Freezing one spin at a time: a lower bound for a 16-site piece of the square lattice in the Hubbard model

The sites, with one orbital each, lie on a square grid:

 1   2   3       4
 5   6   7   8   9  10  11
12  13  14          15  16

The 20 nearest-neighbour bonds are 1–2–3, 5–6–…–11, 12–13–14, 15–16, 1–5, 2–6, 3–7, 4–9, 5–12, 6–13, 7–14, 10–15 and 11–16. The Hamiltonian is H = −Σ tᵢⱼhᵢⱼ + U Σ nᵢ↑nᵢ↓, where hᵢⱼ = Σσ (c†ᵢσ cⱼσ + h.c.) hops along a bond. The hopping tᵢⱼ is 0.5 on the diagonals 1–6, 2–5, 2–7, 3–6, 3–8, 4–8, 4–10, 5–13, 6–12, 6–14, 7–13, 8–14, 9–15, 10–16 and 11–15, and 1 on the other bonds, with U = 3.

We bound E₀, the lowest energy of this finite lattice model with eight electrons, from below using only 16×16 matrices.

Bounds are rounded outwards (lower ones down, upper ones up), unless marked “about”. Gaps and percentages come from the printed numbers.

The one-electron levels are −3.947, −2.936, −1.965, −1.414, −1.231, 0, 0.265, 0.431, 0.675, 1, 1.157, 1.400, 1.414, 1.507, 1.768 and 1.876, so eight free electrons close a shell below a gap of 0.183. Minimizing the one-body part and the interaction separately gives about −20.52. From above, the best determinant found, with Sᶻ = 1, gives −17.598 and a matrix-product state of bond dimension 200 gives E₀ ≤ −18.232, a correlation energy of 0.634.

Every multiplet has a state with four electrons of each spin. Write H = H↑ + H↓, where H↑ has the up spins' one-body terms and half of the interaction. The down electrons don't move in H↑ (a Falicov–Kimball model), so its minimum is found by freezing them on four sites, raising those by 1.5, and filling the lowest four levels. H↓ has the same minimum. There are 1,820 patterns, in 1,084 symmetry classes, and all were bounded in interval arithmetic in 0.07 s. These are the lowest eight and the highest two. A bond is cut if just one of its ends holds a frozen electron.

frozen on | equivalent patterns | nearest-neighbour bonds cut | moving electrons there | energy ≥
{4, 9, 11, 16} | 1 | 4 | 0.35 | −9.5287
{4, 11, 15, 16} | 1 | 3 | 0.33 | −9.5100
{1, 4, 11, 16} | 2 | 5 | 0.33 | −9.5096
{3, 4, 11, 16} | 2 | 5 | 0.34 | −9.5074
{4, 8, 11, 16} | 1 | 5 | 0.32 | −9.5052
{4, 8, 9, 16} | 1 | 4 | 0.31 | −9.5013
{4, 8, 9, 11} | 1 | 4 | 0.32 | −9.4941
{1, 4, 9, 16} | 2 | 6 | 0.35 | −9.4849
{2, 5, 9, 13} | 1 | 12 | 0.62 | −8.8828
{2, 7, 9, 13} | 1 | 13 | 0.63 | −8.8617

With {4, 9, 11, 16} frozen, the filled levels are −3.940, −2.344, −1.830 and −1.414, and the next is −0.446. Before rounding, the filled levels add up to the table's first energy, so E₀ ≥ 2×(−9.5287) = −19.0574. That closes 64% of the distance from −20.52 to the upper bound and leaves 130% of the correlation energy.

Nothing yet makes the frozen and the moving electrons share one density, as the two spins do at Sᶻ = 0 in any multiplet. Adding Σ wᵢ(nᵢ↑ − nᵢ↓) to H↑ and subtracting it from H↓ leaves H unchanged, and keeps the halves mirror images. A moving electron now pays wᵢ and a frozen one −wᵢ. The table gives mean densities per spin and site for the pattern above, each rounded on its own, and tuned values of w, with w₁ = 0.

equivalent sites | frozen | moving | trial state | w
1, 12 | 0 | 0.28 | 0.22 | 0
2, 13 | 0 | 0.37 | 0.25 | 0.09
3, 14 | 0 | 0.27 | 0.22 | 0
4 | 1 | 0.04 | 0.23 | −0.08
5 | 0 | 0.30 | 0.28 | 0.1
6 | 0 | 0.24 | 0.24 | 0.12
7 | 0 | 0.34 | 0.30 | 0.19
8 | 0 | 0.26 | 0.28 | 0.09
9 | 1 | 0.11 | 0.29 | 0.11
10 | 0 | 0.38 | 0.27 | 0.14
11 | 1 | 0.10 | 0.24 | 0.05
15 | 0 | 0.30 | 0.24 | 0.08
16 | 1 | 0.10 | 0.25 | 0.05

lowest patterns now | bonds cut | filled levels' sum ≥ | Σw over the pattern | energy ≥
{1, 5, 7, 10} | 10 | −8.9504 | 0.43 | −9.3804
{5, 7, 9, 10} | 11 | −8.8401 | 0.54 | −9.3801
{3, 5, 7, 12} | 7 | −9.0887 | 0.29 | −9.3787
{5, 6, 7, 10} | 10 | −8.8274 | 0.55 | −9.3774
{4, 6, 8, 9} | 6 | −9.1366 | 0.24 | −9.3766
{6, 7, 9, 10} | 10 | −8.8163 | 0.56 | −9.3763

So E₀ ≥ 2×(−9.3804) = −18.7608, and the gap shrinks by 36%, to 83% of the correlation energy. For other U and electron numbers N the same steps give:

U | N | a lowest pattern at w = 0 | bonds cut | E₀ ≥ | with tuned w | E₀ ≤ (determinant)
−4 | 8 | {5, 7, 9, 16} | 12 | −28.030 | −27.573 | −25.164
0.5 | 8 | {4, 9, 11, 16} | 4 | −20.199 | −20.066 | −19.995
2 | 8 | {4, 9, 11, 16} | 4 | −19.443 | −19.174 | −18.498
4 | 8 | {4, 9, 11, 16} | 4 | −18.739 | −18.430 | −16.721
8 | 8 | {4, 8, 9, 16} | 4 | −18.058 | −17.663 | −13.832
16 | 8 | {10, 11, 15, 16} | 1 | −17.572 | −17.019 | −11.576
3 | 2 | {16} | 2 | −7.894 | −7.619 | −7.528
3 | 4 | {1, 12} | 4 | −13.525 | −13.143 | −12.871
3 | 6 | {3, 4, 12} | 5 | −17.022 | −16.448 | −15.852
3 | 10 | {3, 4, 6, 14, 15} | 11 | −20.021 | −19.514 | −18.222
3 | 12 | {4, 6, 8, 10, 11, 15} | 10 | −18.977 | −18.348 | −16.390
3 | 14 | {2, 4, 5, 6, 7, 11, 15} | 13 | −17.013 | −16.419 | −13.973